Magnetization curves of an Ising model on the Lieb lattice, with J₁, J₂ and J₃′

The infinite Lieb lattice consists of the integer points (x, y) with no odd coordinate (type A) or one (type B), with metric R² = x² + y². Each site has a spin σ = ±1, and H = Σ J σᵢσⱼ, counting each pair once, with couplings labelled by symmetry class.

class | R² | example | pairs per site
1 | 1 | (0,0) to (1,0), A–B | 4/3
2 | 2 | (1,0) to (0,1), B–B | 4/3
3′ | 4 | (−1,0) to (1,0), B–B, a site at its midpoint | 2/3

Bound the least energy per site E₀ at each magnetization M from 0 to 1, for (J₁, J₂, J₃′) = (4, 1, 1), (10, 6, 1), (10, 4, 3), (3, 2, 3) and (20, 11, −4).

With spatial averages M = ⟨σ⟩ and C = ⟨σᵢσⱼ⟩, the energy per site is E = (4/3)J₁C₁ + (4/3)J₂C₂ + (2/3)J₃′C₃′. An inequality that holds in every state of a small cluster can be averaged over all the cluster's symmetry images. That makes it a linear constraint on these moments in any configuration, periodic or not. Below, a, b, c, … are the values on a cluster's sites, in order, and brackets give the classes of their pairs. Coexisting domains of two structures attain the chord between their points (M, E). Kanamori's method proves a chord to be E₀ by writing E minus the chord as a sum of nonnegative terms. Overall M = (M_A + 2M_B)/3.

For (4, 1, 1), E = (16/3)C₁ + (4/3)C₂ + (2/3)C₃′. A search of periodic cells suggests these structures, with moments (M_A, M_B, C₁, C₂, C₃′):
I: σ = +1 on type A and σ = −1 on type B; (1, −1, −1, 1, 1); M = −1/3, E = −10/3
II: σ = −1 on type A and σ = +1 on type B; (−1, 1, −1, 1, 1); M = 1/3, E = −10/3
III: σ = +1 everywhere; (1, 1, 1, 1, 1); M = 1, E = 22/3

On the straight row a (−1,0), b (0,0), c (1,0) [types BAB; ab, bc in class 1; ac in 3′], ⟨(a+b+c)²⟩ = 3 + 4C₁ + 2C₃′ ≥ 1, as the sum is odd, so L₁ = 1 + 2C₁ + C₃′ ≥ 0.
On the right triangle a (0,0), b (1,0), c (0,1) [types ABB; ab, ac in 1; bc in 2], (a+b+c)² ≥ 1 gives L₂ = 1 + 2C₁ + C₂ ≥ 0.
Chord I–II is exact, as E + 10/3 = (2/3)L₁ + (4/3)L₂ + (4/3)(1 + C₁) ≥ 0.
On (0,0), (1,0) [types AB; in class 1], L₃ = ⟨(1−a)(1−b)⟩ = 1 − M_A − M_B + C₁ ≥ 0.
On (−1,0), (1,0) [types BB; in class 3′], L₄ = ⟨(1−a)(1−b)⟩ = 1 − 2M_B + C₃′ ≥ 0.
On (1,0), (0,1) [types BB; in class 2], L₅ = ⟨(1−a)(1−b)⟩ = 1 − 2M_B + C₂ ≥ 0.
Chord II–III is exact, as E − (16M − 26/3) = (16/3)L₃ + (2/3)L₄ + (4/3)L₅ + (4/3)(1 − M_B) ≥ 0.

So in a field, with energy E − hM, M = 1/3 for 0 < h < 16 and M = 1 for h > 16. A linear program at fixed M also bounds E₀, starting from the range that the one-site moments leave each term alone (Fréchet's inequalities). At the M of II these already give E₀ ≥ −10/3, which it attains. The L add nothing there.

For (10, 6, 1), E = (40/3)C₁ + 8C₂ + (2/3)C₃′. The candidates are:
IV: σ = +1 only where x ≡ 1 mod 2 (3-site cell); (−1, 0, 0, −1, 1); M = −1/3, E = −22/3
V: σ = −1 only where x ≡ 1 mod 2 (3-site cell); (1, 0, 0, −1, 1); M = 1/3, E = −22/3
VI: σ = −1 only at (1,0), with periods (2,2), (2,−2) (6-site √2×√2 cell); (1, 1/2, 1/2, 0, 0); M = 2/3, E = 20/3
III: M = 1, E = 22

On (−1,0), (1,0), (0,1) [types BBB; ac, bc in 2; ab in 3′], (a+b+c)² ≥ 1 gives L₆ = 1 + 2C₂ + C₃′ ≥ 0.
Chord IV–V is exact, as E + 22/3 = (20/3)L₂ + (2/3)L₆ ≥ 0.
On the square a (0,−1), b (−1,0), c (1,0), d (0,1) [types BBBB; ab, ac, bd, cd in 2; ad, bc in 3′], ⟨(a+b+c+d−1)²⟩ = 5 − 8M_B + 8C₂ + 4C₃′ ≥ 1, so L₇ = 1 − 2M_B + 2C₂ + C₃′ ≥ 0.
Chord V–VI is exact, as E − (42M − 64/3) = (40/3)L₃ + (20/3)L₅ + (2/3)L₇ + (2/3)(1 − M_A) ≥ 0.
Chord VI–III is exact, as E − (46M − 24) = (40/3)L₃ + (2/3)L₄ + 8L₅ + 2(1 − M_A) ≥ 0.
So M = 1/3 for 0 < h < 42, M = 2/3 for 42 < h < 46 and M = 1 for h > 46.

For (10, 4, 3), E = (40/3)C₁ + (16/3)C₂ + 2C₃′. The candidates are:
VII: σ = −1 only at (1,0), (0,1), (1,2), with periods (2,2), (2,−2) (6-site √2×√2 cell); (1, −1/2, −1/2, 0, 0); M = 0, E = −20/3
II: M = 1/3, E = −6
VI: M = 2/3, E = 20/3
III: M = 1, E = 62/3

On the centred square a (0,−1), b (−1,0), c (0,0), d (1,0), e (0,1) [types BBABB; ac, bc, cd, ce in 1; ab, ad, be, de in 2; ae, bd in 3′], ⟨(a+b+2c+d+e−1)²⟩ = 9 − 4M_A − 8M_B + 16C₁ + 8C₂ + 4C₃′ ≥ 1, so L₈ = 2 − M_A − 2M_B + 4C₁ + 2C₂ + C₃′ ≥ 0.
Chord VII–II is exact, as E − (2M − 20/3) = (4/3)L₁ + 4L₂ + (2/3)L₈ ≥ 0.
On the sites of L₈, ⟨(a+b+c+d+e−2)²⟩ = 9 − 4M_A − 16M_B + 8C₁ + 8C₂ + 4C₃′ ≥ 1, so L₉ = 2 − M_A − 4M_B + 2C₁ + 2C₂ + C₃′ ≥ 0.
Chord II–VI is exact, as E − (38M − 56/3) = 12L₃ + (4/3)L₄ + 4L₅ + (2/3)L₉ ≥ 0.
Chord VI–III is exact, as E − (42M − 64/3) = (40/3)L₃ + 2L₄ + (16/3)L₅ + (2/3)(1 − M_A) ≥ 0.
So M = 0 for 0 < h < 2, M = 1/3 for 2 < h < 38, M = 2/3 for 38 < h < 42 and M = 1 for h > 42.

For (3, 2, 3), E = 4C₁ + (8/3)C₂ + 2C₃′. The candidates are:
VII: M = 0, E = −2
VIII: σ = −1 only where x − y ≡ 1 mod 4 (6-site √2×√2 cell); (1, 0, 0, 0, −1); M = 1/3, E = −2
VI: M = 2/3, E = 2
III: M = 1, E = 26/3

On the sites of L₈, ⟨(a+b+c+d+e)²⟩ = 5 + 8C₁ + 8C₂ + 4C₃′ ≥ 1, so L₁₀ = 1 + 2C₁ + 2C₂ + C₃′ ≥ 0.
Chord VII–VIII is exact, as E + 2 = (2/3)L₁ + (4/3)L₁₀ ≥ 0.
Chord VIII–VI is exact, as E − (12M − 6) = 4L₃ + (2/3)L₄ + (4/3)L₇ ≥ 0.
Chord VI–III is exact, as E − (20M − 34/3) = 4L₃ + 2L₄ + (8/3)L₅ + (8/3)(1 − M_A) ≥ 0.
So M = 1/3 for 0 < h < 12, M = 2/3 for 12 < h < 20 and M = 1 for h > 20.

For (20, 11, −4), E = (80/3)C₁ + (44/3)C₂ − (8/3)C₃′. The candidates are:
IV: M = −1/3, E = −52/3
V: M = 1/3, E = −52/3
III: M = 1, E = 116/3

Chord IV–V is exact, as E + 52/3 = (40/3)L₂ + (4/3)(1 + C₂) + (8/3)(1 − C₃′) ≥ 0.
Chord V–III is exact, as E − (84M − 136/3) = (80/3)L₃ + (44/3)L₅ + (4/3)(1 − M_A) + (8/3)(1 − C₃′) ≥ 0.
So M = 1/3 for 0 < h < 84 and M = 1 for h > 84.

The searches whose results were kept took under 0.01 s, with candidate clusters and inequalities already listed.